Confining the equilibrium size of ¹A₁′ in two electrons on charges 1/3, 1, 1 and 1 (centred triangle)

Two electrons move in the continuum around fixed point charges: X(2), X(3) and X(4) form an equilateral triangle, at a distance R from X(1) at its centre. In atomic units Ĥ = h₁ + h₂ + 1/r₁₂ + C/R, with h = −∇²/2 − (1/3)/r_X(1) − 1/r_X(2) − 1/r_X(3) − 1/r_X(4). Here C/R is the centres' exact repulsion, so C is 3·(1/3)/1 + 3·1/1.732 ≈ 2.732. The point group is D3h, with X(1) at (0, 0, 0)R, X(2) at (1.00, 0, 0)R, X(3) at (−0.50, 0.87, 0)R and X(4) at (−0.50, −0.87, 0)R. E(R) is the lowest level in ¹A₁′ (totally symmetric). Where is its minimum, with the shape held fixed?

Bounds are rounded outwards (lower ones down, upper ones up), C is rounded down in the bound for small R, and each chord's constant term comes from its rounded slope. Gaps and percentages come from the printed numbers, and the gaps are rounded up.

At each size, h is replaced by certified lower bounds on its levels, and 1/r₁₂ by the smaller (Q r₁₂ Q)⁻¹ on a set Q of orbital pairs. That is Bazley's lower bound on E, and it also gives a ρ below the next level. A normalized ψ of K correlated Gaussians gives the upper bound λ, with residual r = (Ĥ − λ)ψ. For a shift c that makes Ĥ + c positive, (Ĥ − E)(Ĥ − ρ)/(Ĥ + c) ≥ 0. This weighted form of Temple's inequality puts E within the gap μ(ρ + c)/(ρ − λ) of λ, for a certified μ ≥ ⟨r|(Ĥ + c)⁻¹|r⟩, rounded up far enough to cover the rounding of λ. An uncertified scan with a small basis locates the well and guides the choice of sizes. At R = 1.4, where ρ = −0.315 and c = 3.149:

K | λ | weighted gap
8 | −1.0908 | 0.00601·2.834/0.7758 ≤ 0.0220
16 | −1.09288 | 0.00105·2.834/0.77788 ≤ 0.00383
32 | −1.093268 | 0.000125·2.834/0.778268 ≤ 0.000456
64 | −1.0933104 | 1.13×10⁻⁵·2.834/0.7783104 ≤ 0.0000412
128 | −1.09331405 | 1.32×10⁻⁶·2.834/0.77831405 ≤ 0.00000481
256 | −1.093314441 | 1.79×10⁻⁷·2.834/0.778314441 ≤ 0.000000652

The well's lowest upper bound is U = −1.093314441, at R = 1.4. Other sizes, each with its own c, can do with fewer Gaussians where they lie well above that:

R | Bazley | ρ | K | λ | weighted gap | best lower bound L | seconds
0.4 | 0.7799 | 2.608 | 8 | 0.8323 | 0.00693·7.178/1.7757 ≤ 0.0281 | 0.8042 | 4.3
0.9 | −0.9903 | 0.144 | 16 | −0.95915 | 0.000940·3.809/1.10315 ≤ 0.00325 | −0.96240 | 4.9
1.26 | −1.1059 | −0.218 | 32 | −1.087381 | 0.000118·3.114/0.869381 ≤ 0.000423 | −1.087804 | 6.9
1.365 | −1.1095 | −0.295 | 128 | −1.09298031 | 1.18×10⁻⁶·3.004/0.79798031 ≤ 0.00000445 | −1.09298476 | 40
1.392 | −1.1092 | −0.310 | 256 | −1.093294032 | 1.86×10⁻⁷·3.028/0.783294032 ≤ 0.000000720 | −1.093294752 | 150
1.3985 | −1.1092 | −0.314 | 256 | −1.093313028 | 1.76×10⁻⁷·3.033/0.779313028 ≤ 0.000000685 | −1.093313713 | 160
1.4 | −1.1092 | −0.315 | 256 | −1.093314441 | 1.79×10⁻⁷·2.834/0.778314441 ≤ 0.000000652 | −1.093315093 | 150
1.4035 | −1.1091 | −0.317 | 256 | −1.093313489 | 1.41×10⁻⁷·2.837/0.776313489 ≤ 0.000000516 | −1.093314005 | 150
1.409 | −1.1089 | −0.320 | 256 | −1.093300066 | 1.64×10⁻⁷·2.842/0.773300066 ≤ 0.000000603 | −1.093300669 | 160
1.432 | −1.1085 | −0.402 | 128 | −1.09309258 | 1.28×10⁻⁶·2.791/0.69109258 ≤ 0.00000517 | −1.09309775 | 37
1.52 | −1.1041 | −0.432 | 64 | −1.0903627 | 1.25×10⁻⁵·2.671/0.6583627 ≤ 0.0000508 | −1.0904135 | 13
1.85 | −1.0737 | −0.508 | 32 | −1.064572 | 0.000150·2.716/0.556572 ≤ 0.000732 | −1.065304 | 6.4
3 | −0.9712 | −0.643 | 8 | −0.9664 | 0.00490·2.587/0.3234 ≤ 0.0392 | −0.9712 | 4.7
4.15 | −0.9411 | −0.677 | 8 | −0.9386 | 0.00227·2.745/0.2616 ≤ 0.0239 | −0.9411 | 4.3
4.5 | −0.9407 | −0.678 | 32 | −0.938933 | 4.58×10⁻⁵·2.795/0.260933 ≤ 0.000491 | −0.939424 | 6.3
4.8 | −0.9416 | −0.678 | 8 | −0.9388 | 0.00167·2.833/0.2608 ≤ 0.0182 | −0.9416 | 4.1
5.5 | −0.9449 | −0.677 | 8 | −0.9427 | 0.00106·2.907/0.2657 ≤ 0.0116 | −0.9449 | 4.3
6.7 | −0.9633 | −0.675 | 8 | −0.95114 | 0.000775·2.998/0.27614 ≤ 0.00842 | −0.95956 | 11
10.5 | −0.9689 | −0.709 | 8 | −0.96813 | 0.000660·3.111/0.25913 ≤ 0.00793 | −0.9689 | 11

Scaling lengths by R turns R²Ĥ into a kinetic energy plus R times a fixed potential, so R²E is concave and lies above its chords. Between sizes a and b, R²(E − U) is therefore at least its own chord less |U|(R − a)(b − R). Give each size with L > U the reach w = R√((L − U)/|U|), rounded down. By Cauchy–Schwarz, E stays above U between two sizes whose reaches add up to more than the step between them:

R | L − U | w | w + next w, against the step
0.4 | 1.897514441 | 0.526 | 0.837 > 0.5
0.9 | 0.130914441 | 0.311 | 0.4004 > 0.36
1.26 | 0.005510441 | 0.0894 | 0.1131 > 0.105
1.365 | 0.000329681 | 0.0237 | 0.0296 > 0.027
1.392 | 0.000019689 | 0.0059 | 0.00704 > 0.0065
1.3985 | 0.000000728 | 0.00114 | —
1.4 | −0.000000652 | no reach | —
1.4035 | 0.000000436 | 0.000886 | 0.005886 > 0.0055
1.409 | 0.000013772 | 0.005 | 0.0251 > 0.023
1.432 | 0.000216691 | 0.0201 | 0.0983 > 0.088
1.52 | 0.002900941 | 0.0782 | 0.3742 > 0.33
1.85 | 0.028010441 | 0.296 | 1.296 > 1.15
3 | 0.122114441 | 1 | 2.54 > 1.15
4.15 | 0.152214441 | 1.54 | 3.22 > 0.35
4.5 | 0.153890441 | 1.68 | 3.46 > 0.3
4.8 | 0.151714441 | 1.78 | 3.8 > 0.7
5.5 | 0.148414441 | 2.02 | 4.36 > 1.2
6.7 | 0.133754441 | 2.34 | 5.88 > 3.8
10.5 | 0.124414441 | 3.54 | —

For small R, uniting the centres and dropping the electrons' repulsion (1s², charge 10/3) gives E ≥ −100/9 + 2.732/R, which is at least 2.54 up to R = 0.2. Its reach there is 0.364, and 0.89 > 0.2 joins it to R = 0.4. Over R ≤ 10.5, then, E is lowest between R = 1.3985 and 1.4035 (±0.18%), which proves a local minimum. The chords there, rounded down to R²E ≥ 2.143120694 − 3.061441626R and 2.147397565 − 3.064496534R, keep E above −1.09331510 and −1.09331630, so that minimum is in [−1.09331630, −1.093314441]. E is at least −0.939424 at R = 4.5 and down to −0.96813 or less at 10.5, so a barrier separates the well from the latter size. Scaling a trial function of kinetic energy T from its own size a gives E(R) ≤ T(a/R)² + (λ − T)(a/R). That is weakest between R = 6.7 and 10.5, where T = 0.9946 and 0.9993, and keeps E below −0.912 all the way. So the barrier is between 0.153890441 and 0.18131630 high. The minimum is between 0.093314441 and 0.09331630 below separated centres with one 1s electron on a charge 1 and one 1s electron on another charge 1 (−1/2 − 1/2 = −1), a depth known to ±0.0010%. Other ways of breaking up, or of changing shape, may lie lower. Bazley's bounds alone first exceed U at R = 0.9 and 1.85, going outwards.